Proving the ground-state spin of a tetrahedral d⁶ complex as the hopping varies

The cluster has eight orbitals and 12 electrons, with model parameters in eV:
- ion A: orbitals xz, yz, xy, z² and x²−y² at ε = −8.5, with xz, yz and xy raised by 2; U = 3, J = 0.5
- ligand L: orbitals xz, yz and xy at ε = 0; no interaction
Each atom has Σ εᵢnᵢ + U Σ nᵢ↑nᵢ↓, plus Kanamori's (U − 5J/2)nᵢnⱼ − 2J Sᵢ·Sⱼ + J(c†ᵢ↑c†ᵢ↓cⱼ↓cⱼ↑ + h.c.) for each pair of its orbitals. The hopping −t Σσ (c†ᵢσ cⱼσ + h.c.) has t = 0.8 for A(xz)–L(xz), A(yz)–L(yz) and A(xy)–L(xy). Ligand orbitals are named after the d orbitals whose symmetry they share.

Let H(λ) be this Hamiltonian with every hopping multiplied by λ. E(S) is the finite model's lowest energy with 12 electrons and total spin S. Which spin is lowest at each point of 1 ≤ λ ≤ 2?

Lower bounds are rounded down, intervals where the spin is proved are rounded inwards, and those that contain a crossing outwards. Percentages come from the printed intervals.

Values on a grid prove nothing in between, but each E is a minimum of functions linear in λ, and so is concave. It therefore lies above the chord through any two lower bounds, between their points, and below the straight line ⟨H(λ)⟩ of any one trial state, whose slope is that state's hopping energy per unit λ. The lower bounds below come from verified Cholesky factorizations (the numbers of multiplets are 378 for S = 1 and 70 for S = 2; 0.3 s in all), and the lines from the lowest state at each point, rounded upwards.

λ | E(1) ≥ | line above E(1) | E(2) ≥ | line above E(2) | other spins ≥
1 | −19.1315 | −18.1276 − 1.0037λ | −19.3134 | −18.6992 − 0.614λ | −18.1713
1.4 | −19.5973 | −17.7552 − 1.3157λ | −19.6029 | −18.4418 − 0.8292λ | −18.6686
1.5 | −19.7324 | −17.6548 − 1.385λ | −19.6883 | −18.3692 − 0.8793λ | −18.8122
2 | −20.5029 | −17.133 − 1.6849λ | −20.1864 | −17.9725 − 1.1069λ | −19.6272

The lines above E(1) from λ = 1.5 and 2 meet at λ ≈ 1.7399, at a height of −20.0646. The nearest rival chord, under E(2), is at −19.9273 there and clears both ends too, so S = 1 on that whole interval. Between λ = 1.4 and 1.5, the chord under E(1) minus the line −18.4418 − 0.8292λ above E(2) goes from 0.00538 to −0.0468, which gives S = 2 from 1.4 up to 1.4103. Between λ = 1.5 and 1.4, the chord under E(2) minus the line −17.6548 − 1.385λ above E(1) goes from 0.0440 to −0.0091, which gives S = 1 from 1.5 down to 1.418. The points were chosen one at a time, each near the middle of a long stretch that was still open. Using every interval's chords and the lines from its two ends, they decide this much:

point added | proved | share of the range left open
1 and 2 | S = 2 on (1, 1.23); S = 1 on (1.62, 2) | 39%
1.5 | S = 2 on (1, 1.36); S = 1 on (1.44, 2) | 8.0%
1.4 | S = 2 on (1, 1.4103); S = 1 on (1.4124, 2) | 0.21%

The quintet and the triplet cross somewhere in 1.4103 ≤ λ ≤ 1.4124. At λ = 1.4 their lines' slopes are −0.8292 and −1.3157, so raising λ favours the triplet.